Bottom of the lowest band, from local energies, in a simple cubic lattice with space group P4̄3m

A particle in the infinite continuum has H = −∇² + V, where

V = −0.2 C₁ + 0.05 C₂ + 0.2 C₃
C₁ = cos x + cos y + cos z
C₂ = cos(x + y) + cos(x − y) + cyclic
C₃ = sin x sin y sin z

Lengths are in units of a/2π and energies of (2πħ/a)²/2m, for a cube of side a. Reciprocal vectors G = (h, j, l) have integer entries, and |G|² = h² + j² + l². Bound the least energy E₀, which is measured from V's mean. “+ cyclic” adds the two images, under x → y → z → x, of all the terms before it in its sum.

Bounds are rounded outwards (lower ones down, upper ones up). Percentages come from the printed numbers.

Term by term V ≥ −(0.2×3 + 0.05×6 + 0.2×1) = −1.1, and subdividing the cell proves V ≥ v = −0.356. To improve on E₀ ≥ −0.356, write H = (∇ + ∇S)†·(∇ + ∇S) + ε, with S real and periodic. Here ε = V + ∇²S − |∇S|² is the local energy of exp(−S). The first term is nonnegative and annihilates exp(−S), so min ε ≤ E₀ ≤ max ε (Barta).

Build S from C₁, C₂ and C₃. Each symmetrized wave C below has −∇²C = tC, so its coefficient in ∇Cᵢ·∇Cⱼ is that in CᵢCⱼ times (tᵢ + tⱼ − t)/2.

wave | t | size at most
C₁ | 1 | 3
C₂ | 2 | 6
C₃ | 3 | 1
C₄ = cos x cos y cos z | 3 | 1
C₅ = cos 2x + cos 2y + cos 2z | 4 | 3
C₆ = cos 2x cos y + cos 2x cos z + cyclic | 5 | 6
C₇ = cos 2x cos y cos z + cyclic | 6 | 3
C₈ = sin 2x sin y sin z + cyclic | 6 | 3
C₉ = cos(2x + 2y) + cos(2x − 2y) + cyclic | 8 | 6
C₁₀ = sin 2x sin 2y sin z + cyclic | 9 | 3
C₁₁ = cos 2x cos 2y cos 2z | 12 | 1

C₁² = 3/2 + C₂ + (1/2) C₅, so |∇C₁|² = 3/2 − (1/2) C₅
C₁C₂ = 2 C₁ + 6 C₄ + C₆, so ∇C₁·∇C₂ = 2 C₁ − C₆
C₁C₃ = (1/2) C₈, so ∇C₁·∇C₃ = −(1/2) C₈
C₂² = 3 + 2 C₂ + 2 C₅ + 4 C₇ + (1/2) C₉, so |∇C₂|² = 6 + 2 C₂ − 4 C₇ − C₉
C₂C₃ = (1/2) C₁₀, so ∇C₂·∇C₃ = −C₁₀
C₃² = 1/8 − (1/8) C₅ + (1/16) C₉ − (1/8) C₁₁, so |∇C₃|² = 3/8 − (1/8) C₅ − (1/16) C₉ + (3/8) C₁₁

For S = s₁C₁ + s₂C₂ + s₃C₃, ε has mean −1.5 s₁² − 6 s₂² − 0.375 s₃², and its terms include C₁ times −0.2 − s₁ − 4 s₁s₂, C₂ times 0.05 − 2 s₂ − 2 s₂² and C₃ times 0.2 − 3 s₃.

The coefficients −0.2, 0.025 and 1/15 would make ∇²S cancel V. Tuned for a term-by-term estimate, S = −0.18 C₁ + 0.024 C₂ + 0.067 C₃ gives
ε = −0.053739375 − 0.00272 C₁ + 0.000848 C₂ − 0.001 C₃ + 0.016761125 C₅ − 0.00864 C₆ + 0.002304 C₇ − 0.01206 C₈ + 0.0008565625 C₉ + 0.003216 C₁₀ − 0.001683375 C₁₁.
The waves add up to at most 0.17594 in size, so E₀ ≥ −0.2297.

Tuned for the true minimum, S = −0.15 C₁ + 0.016 C₂ + 0.062 C₃ gives
ε = −0.0367275 − 0.0404 C₁ + 0.017488 C₂ + 0.014 C₃ + 0.0117305 C₅ − 0.0048 C₆ + 0.001024 C₇ − 0.0093 C₈ + 0.00049625 C₉ + 0.001984 C₁₀ − 0.0014415 C₁₁.
At (0, 0, π), ε ≈ −0.0860, and subdivision proves −0.0868 ≤ ε ≤ 0.259 everywhere.

Since min ε is concave in S, it can be maximized numerically, and then proved by subdivision. The listed waves join S in order of their terms' sizes in the last ε above. The shortfall is measured from the upper end of −0.054263 ≤ E₀ ≤ −0.054262, which Ritz's method and a Schur complement give in 801 fully symmetric functions (the ground state is positive, so it has that symmetry).

waves in S | rounded coefficients of C₁, C₂, C₃ | E₀ ≥ | relative shortfall | time
C₁, C₂ and C₃ | −0.15, 0.016, 0.062 | −0.0853 | 57% | 0.5 s
+ C₅, C₆ | −0.18, 0.021, 0.063 | −0.0684 | 26% | 0.5 s
+ C₇, C₈, C₁₀ | −0.18, 0.023, 0.067 | −0.0582 | 7.3% | 2.6 s
+ C₄, C₉, C₁₁ | −0.18, 0.023, 0.066 | −0.0575 | 6.0% | 0.6 s
+ 11 more from the previous row's ε | −0.18, 0.024, 0.066 | −0.05473 | 0.86% | 0.9 s

Add one wave to C₁, C₂ and C₃ and optimize again, for six of the eight others. C₅ with a rounded coefficient of 0.0022 gives E₀ ≥ −0.0734 (removing 38% of the shortfall), C₆ with 0.00096 gives −0.0829 (7.7%), C₇ with 0.0021 gives −0.0837 (5.2%), C₈ with −0.0011 gives −0.0823 (9.7%), C₉ with −0.00037 gives −0.0792 (20%) and C₁₀ with −0.00049 gives −0.0839 (4.5%).

Second-order perturbation theory gives −0.2²×(3/2)/1 − 0.05²×3/2 − 0.2²×(1/8)/3 ≈ −0.06542, which is provably too low, by about 21% of |E₀|.